Two qubits with XY exchange, and two modes with transverse coupling

With Pauli matrices X, Y, Z and untruncated oscillators a and b, in units of a's quantum,
H = 0.5(Z₁ + Z₂) + 0.5(X₁X₂ + Y₁Y₂) + a†a + 2b†b + 0.4(X₁ − X₂)(a + a†) + 0.5X₂(b + b†).
Bound the ground energy E from below, by sums of squares and by constraints on the ground state's moments.

Bounds are rounded outwards (lower ones down, upper ones up). Gaps and percentages come from the printed numbers, unless stated otherwise.

H is real and commutes with Z₁Z₂(−1)^(a†a + b†b). A Ritz state with up to 10 quanta gives E ≤ −1.56670094, which is S ≈ 0.567 below the uncoupled level at −1.000. Dropping the squares A†A with A = 0.4(X₁ − X₂) + a and 2A†A with A = 0.25X₂ + b leaves −0.445 + 0.5(Z₁ + Z₂) + 0.82X₁X₂ + 0.5Y₁Y₂, so E ≥ −1.7650, a gap of 0.35 S.

Any other squares A†A may be dropped too, if what remains acts on the qubits alone. Letting A combine a, a†, b, b† and qubit operators of the same symmetry gives −1.6033, closing 82% of that gap. Further terms in A, the best pair first, with the runners-up in brackets:
Z₁Z₂a and Z₁Z₂a†: −1.5740, 96% closed (in their place, the pair with Y₁Y₂a would reach about −1.5773 and that with Z₂a −1.5897).
Y₁Y₂b and Y₁Y₂b†: −1.5731, 97% closed (in their place, the pair with Z₁Z₂b would reach about −1.5732 and that with Z₁b −1.5735).

Pruned and rounded, such a certificate is H = R + Σ Qᵢⱼvᵢ†vⱼ, with Q positive semidefinite and given by its lower triangle:
v = (X₂, iY₂, X₁Z₂, iY₁Z₂, a, a†, b, b†, Z₁Z₂a, Z₁Z₂a†),
Q = [0.546; −0.241, 0.262; −0.162, 0.239, 0.27; 0.261, −0.17, −0.241, 0.44; −0.356, 0.052, −0.053, −0.047, 0.493; −0.044, 0.052, 0.053, −0.047, −0.001, 0.014; 0.46, −0.042, 0.043, 0.042, 0.01, 0.004, 1.991; 0.04, −0.042, −0.043, 0.042, −0.004, −0.01, 0, 0.009; 0.048, 0.056, −0.057, 0.349, 0.014, −0.001, −0.011, 0.006, 0.477; 0.048, −0.056, −0.057, 0.051, 0.001, −0.014, −0.006, 0.011, 0.001, 0.016].
Expanding reproduces H's terms with oscillators, for example:
X₁a: 0.349 + 0.051 = 0.4
X₂a: −0.356 − 0.044 = −0.4
X₂b: 0.46 + 0.04 = 0.5
a†a: 0.493 + 0.014 + 0.477 + 0.016 = 1
b†b: 1.991 + 0.009 = 2
iY₁a: 0.057 − 0.057 = 0
iY₂a: −0.052 + 0.052 = 0
iY₂b: 0.042 − 0.042 = 0
X₁Z₂a: −0.053 + 0.053 = 0
iY₁Z₂a: 0.047 − 0.047 = 0
What remains is R = −1.557 + 0.018(Z₁ + Z₂) + 0.022(X₁X₂ − Y₁Y₂) + 0.028Z₁Z₂, whose lowest eigenvalue gives E ≥ −1.586. This short version closes 90% of the first gap.

Allowing every A that is linear in the oscillators is the same as minimizing ⟨H⟩ over moments of degree 2 with all ⟨A†A⟩ ≥ 0, and gives −1.5726. An eigenstate also has ⟨[H, O]⟩ = 0, which that optimum violates. Of the most violated cases, these four gain most, with shares from unrounded bounds:
[H, X₁a] = −0.4 + 0.4X₁X₂ − X₁a + iY₁a − iZ₁Y₂a has the mean 0.031. Imposed alone, it closes 14% of what is left.
[H, X₁X₂a²] = 0.8(X₁a − X₂a) − 2X₁X₂a² + i(X₁Y₂a² + Y₁X₂a²) has the mean −0.065. Imposed alone, it closes 7.0% of what is left.
[H, X₂a] = 0.4 − 0.4X₁X₂ − X₂a + iY₂a − iY₁Z₂a has the mean −0.021. Imposed alone, it closes 6.3% of what is left.
[H, X₁Z₂a] = −0.4Z₂ + 0.4iX₁Y₂ − iY₂a − X₁Z₂a + iY₁Z₂a + 0.8i(X₁Y₂a² + X₁Y₂a†a) − i(X₁Y₂ab + X₁Y₂b†a) has the mean −0.023. Imposed alone, it closes 4.7% of what is left.
A ground state has ⟨O†[H, O]⟩ ≥ 0 as well, since O cannot lower its energy. The cases that limit the fourth moments are
O = a²: ⟨0.8(X₁a†²a − X₂a†²a) + 2a†²a²⟩ ≤ 0.
O = ab: ⟨0.5X₂a†b†a + 0.4(X₁a†b†b − X₂a†b†b) + 3a†b†ab⟩ ≤ 0.
O = b²: ⟨X₂b†²b + 4b†²b²⟩ ≤ 0.

In the table O runs over the products whose commutator fits the degree, and ⟨Oᵢ†[H, Oⱼ]⟩ is a positive matrix.
constraints | moments | lower bound | gap/S | time
degree 2: squares | 65 | −1.5726 | 0.010 | 20 ms
and [H, O] | 65 | −1.56688 | 3.2e-4 | 20 ms
and O†[H, O] | 65 | −1.56688 | 3.2e-4 | 80 ms
degree 4: squares alone | 291 | −1.5726 | 0.010 | 0.3 s
and O†[H, O] for O = a², ab, b² | 291 | −1.566753 | 9.2e-5 | 0.2 s
and [H, O] | 291 | −1.5667059 | 8.7e-6 | 0.3 s
and O†[H, O] | 291 | −1.56670095 | 1.8e-8 | 2 s
Squares of degree 4 alone gain nothing, as their quartic terms cannot cancel. The solver's residuals are bounded with the ground state's ‖aᵏψ‖ ≤ 0.8ᵏ and ‖bᵏψ‖ ≤ 0.25ᵏ, which follow from taking those powers for O. Maximizing ⟨H⟩ under the last row's constraints gives E ≤ −1.5667001 with no trial state.

With ⟨H⟩ held below the Ritz bound, the sixth row encloses these moments of the equal mixture of ground states:
moment | first row's optimum (uncertified) | proved
⟨Z₁⟩ | −0.188 | [−0.2083, −0.2080]
⟨Z₂⟩ | −0.146 | [−0.1695, −0.1693]
⟨X₁X₂⟩ | −0.941 | [−0.9271, −0.9269]
⟨Y₁Y₂⟩ | −0.520 | [−0.4965, −0.4962]
⟨X₁a⟩ | −0.646 | [−0.6300, −0.6298]
⟨X₂a⟩ | 0.651 | [0.6361, 0.6362]
⟨X₂b⟩ | −0.217 | [−0.2141, −0.2140]
⟨a²⟩ | 0.519 | [0.5064, 0.5065]
⟨a†a⟩ | 0.478 | [0.4622, 0.4623]